Weighted Anderson clusters for a spin-½ Heisenberg strip with three sites and 13 squares per cell

Each cell n ∈ ℤ has spins aₙ, bₙ and cₙ of length ½ (ħ = 1), and

H = Σₙ [aₙ·bₙ + aₙ·cₙ + 0.5 aₙ·aₙ₊₁ + bₙ·bₙ₊₁ + bₙ·cₙ₊₁ + cₙ·bₙ₊₁ + cₙ·cₙ₊₁].

Bound the ground-state energy per cell, e, by sharing each coupling among its copies in a finite cluster, equally and then optimally.

Gaps and percentage ranges come from the printed, rounded bounds, and the ranges are rounded outwards (lower ends down, upper ends up).

If the translates of K add up to H, then e is at least K's lowest level. All bounds are verified and rounded outwards. On the consecutive sites a₁, b₁, c₁, a₂, b₂, c₂ (written a₁…c₂), equal shares give

K = (1/2) (a₁·b₁ + a₂·b₂ + a₁·c₁ + a₂·c₂ + a₁·a₂) + b₁·b₂ + b₁·c₂ + c₁·b₂ + c₁·c₂.

The sectors of K begin at −(15 + 4√3)/8 ≈ −2.74103 for total spin 0 (5 multiplets), −2.125 for 1 (9), −0.718 for 2 (5) and 1.625 for 3 (1). So e ≥ −2.742.

On c₁…c₃, equal shares give

K = (1/2) (a₂·b₂ + a₃·b₃ + a₂·c₂ + a₃·c₃ + a₂·a₃ + c₁·b₂ + c₂·b₃ + c₁·c₂ + c₂·c₃) + b₂·b₃ + b₂·c₃.

The sectors of K begin at −2.508 for total spin ½ (14 multiplets), −1.813 for 3/2 (14), −0.546 for 5/2 (6) and 1.625 for 7/2 (1). So e ≥ −2.508.

The lowest multiplet has ⟨a₂·b₂⟩ = −0.30 and ⟨a₃·b₃⟩ = −0.39; ⟨a₂·c₂⟩ = −0.380 and ⟨a₃·c₃⟩ = −0.388; ⟨c₁·b₂⟩ = −0.29 and ⟨c₂·b₃⟩ = −0.34; ⟨c₁·c₂⟩ = −0.40 and ⟨c₂·c₃⟩ = −0.34. To first order, moving part of a positive coupling to a copy with a higher mean raises the level. Optimizing and rounding gives

K = 0.9 a₂·b₂ + 0.1 a₃·b₃ + 0.7 a₂·c₂ + 0.3 a₃·c₃ + 0.5 a₂·a₃ + b₂·b₃ + b₂·c₃ + 0.7 c₁·b₂ + 0.3 c₂·b₃ + 0.5 c₁·c₂ + 0.5 c₂·c₃.

The sectors of K begin at −2.483 for total spin ½, −2.016 for 3/2, −0.786 for 5/2 and 1.625 for 7/2. So e ≥ −2.483. This cluster's −2.482 in the table below uses the shares before rounding.

Matrix-product states of bond dimension χ give e ≤ −1.907 (χ = 2), −2.102 (χ = 4), −2.148 (χ = 8), −2.158 (χ = 16) and −2.160 (χ = 32 to 48). For 11 of the 24 clusters tried, picked by their results, the table has the lower bound with equal shares, that level's total spin, and the bound with optimized shares. A gap is the distance to −2.160 as a fraction of |e| ≈ 2.160.

cluster | spins | states | equal shares | total spin | gap | optimized | gap | time
a₁…c₂ | 6 | 64 | −2.742 | 0 | 27% | −2.742 | 27% | 0.02 s
c₁…c₃ | 7 | 128 | −2.508 | ½ | 16% | −2.482 | 15% | 0.08 s
b₁…c₃ | 8 | 256 | −2.339 | 1 | 8.3% | −2.319 | 7.4% | 0.1 s
b₁…a₄ | 9 | 512 | −2.296 | 3/2 | 6.3% | −2.283 | 5.7% | 0.3 s
a₁…a₄ | 10 | 1024 | −2.324 | 1 | 7.6% | −2.279 | 5.5% | 0.5 s
b₁…b₄ | 10 | 1024 | −2.318 | 1 | 7.3% | −2.279 | 5.5% | 0.5 s
c₁…c₄ | 10 | 1024 | −2.397 | 0 | 11% | −2.297 | 6.3% | 0.6 s
b₁…c₄ | 11 | 2048 | −2.319 | ½ | 7.4% | −2.263 | 4.8% | 0.9 s
a₁…c₄ | 12 | 4096 | −2.341 | 0 | 8.4% | −2.260 | 4.6% | 6 s
b₁…b₅ | 13 | 8192 | −2.302 | ½ | 6.6% | −2.242 | 3.8% | 4 s
b₁…c₅ | 14 | 16384 | −2.257 | 1 | 4.5% | −2.213 | 2.5% | 15 s

So −2.213 ≤ e ≤ −2.160. The lower bound comes from the row b₁…c₅, whose shares are listed below. On b₁…c₄ optimizing gains 0.056. With the rest kept equal, reweighting aₙ·bₙ, aₙ·cₙ, bₙ·bₙ₊₁, bₙ·cₙ₊₁, cₙ·bₙ₊₁ and cₙ·cₙ₊₁ alone recovers 99.7% of the unrounded gain; aₙ·aₙ₊₁ alone, 0.9% (separate gains need not add up).

On b₁…c₅, the rounded shares below, listed from left to right, prove e ≥ −2.213. At the optimum, some state of the lowest level gives all copies of a term one mean. The means are uncertified.

term | copies' means at equal shares | new shares | common mean at the optimum | trial state
aₙ·bₙ | −0.36, −0.38, −0.36, −0.44 | 0.23, 0.43, 0.32, 0.02 | −0.386 | −0.387
aₙ·cₙ | −0.36, −0.38, −0.36, −0.44 | 0.23, 0.43, 0.32, 0.02 | −0.386 | −0.387
aₙ·aₙ₊₁ | −0.34, −0.31, −0.33 | 0.18, 0.23, 0.09 | −0.320 | −0.304
bₙ·bₙ₊₁ | −0.37, −0.30, −0.30, −0.35 | 0.15, 0.33, 0.35, 0.17 | −0.320 | −0.308
bₙ·cₙ₊₁ | −0.37, −0.30, −0.30, −0.35 | 0.15, 0.33, 0.35, 0.17 | −0.320 | −0.308
cₙ·bₙ₊₁ | −0.37, −0.30, −0.30, −0.35 | 0.15, 0.33, 0.35, 0.17 | −0.320 | −0.308
cₙ·cₙ₊₁ | −0.37, −0.30, −0.30, −0.35 | 0.15, 0.33, 0.35, 0.17 | −0.320 | −0.308

The classical energy is −1.625, so fluctuations deepen it by 32.9 to 36.2%. Linear spin-wave theory gives −2.1183, above [−2.213, −2.160].

With coupling J on aₙ·bₙ, aₙ·cₙ, bₙ·bₙ₊₁, bₙ·cₙ₊₁, cₙ·bₙ₊₁ and cₙ·cₙ₊₁, the cluster c₁…c₃ has these rounded best shares. The upper bounds use χ ≤ 16.

J | equal-share bound | shares of aₙ·bₙ | aₙ·cₙ | cₙ·bₙ₊₁ | cₙ·cₙ₊₁ | e ≥ | e ≤
0.25 | −0.849 | 0.18, 0.07 | 0.16, 0.09 | 0.18, 0.07 | 0.12, 0.13 | −0.845 | −0.670
0.5 | −1.382 | 0.4, 0.1 | 0.3, 0.2 | 0.35, 0.15 | 0.25, 0.25 | −1.373 | −1.159
1.5 | −3.658 | 1.25, 0.25 | 1, 0.5 | 1, 0.5 | 0.75, 0.75 | −3.616 | −3.163
2 | −4.815 | 1.75, 0.25 | 1.5, 0.5 | 1.25, 0.75 | 1, 1 | −4.754 | −4.171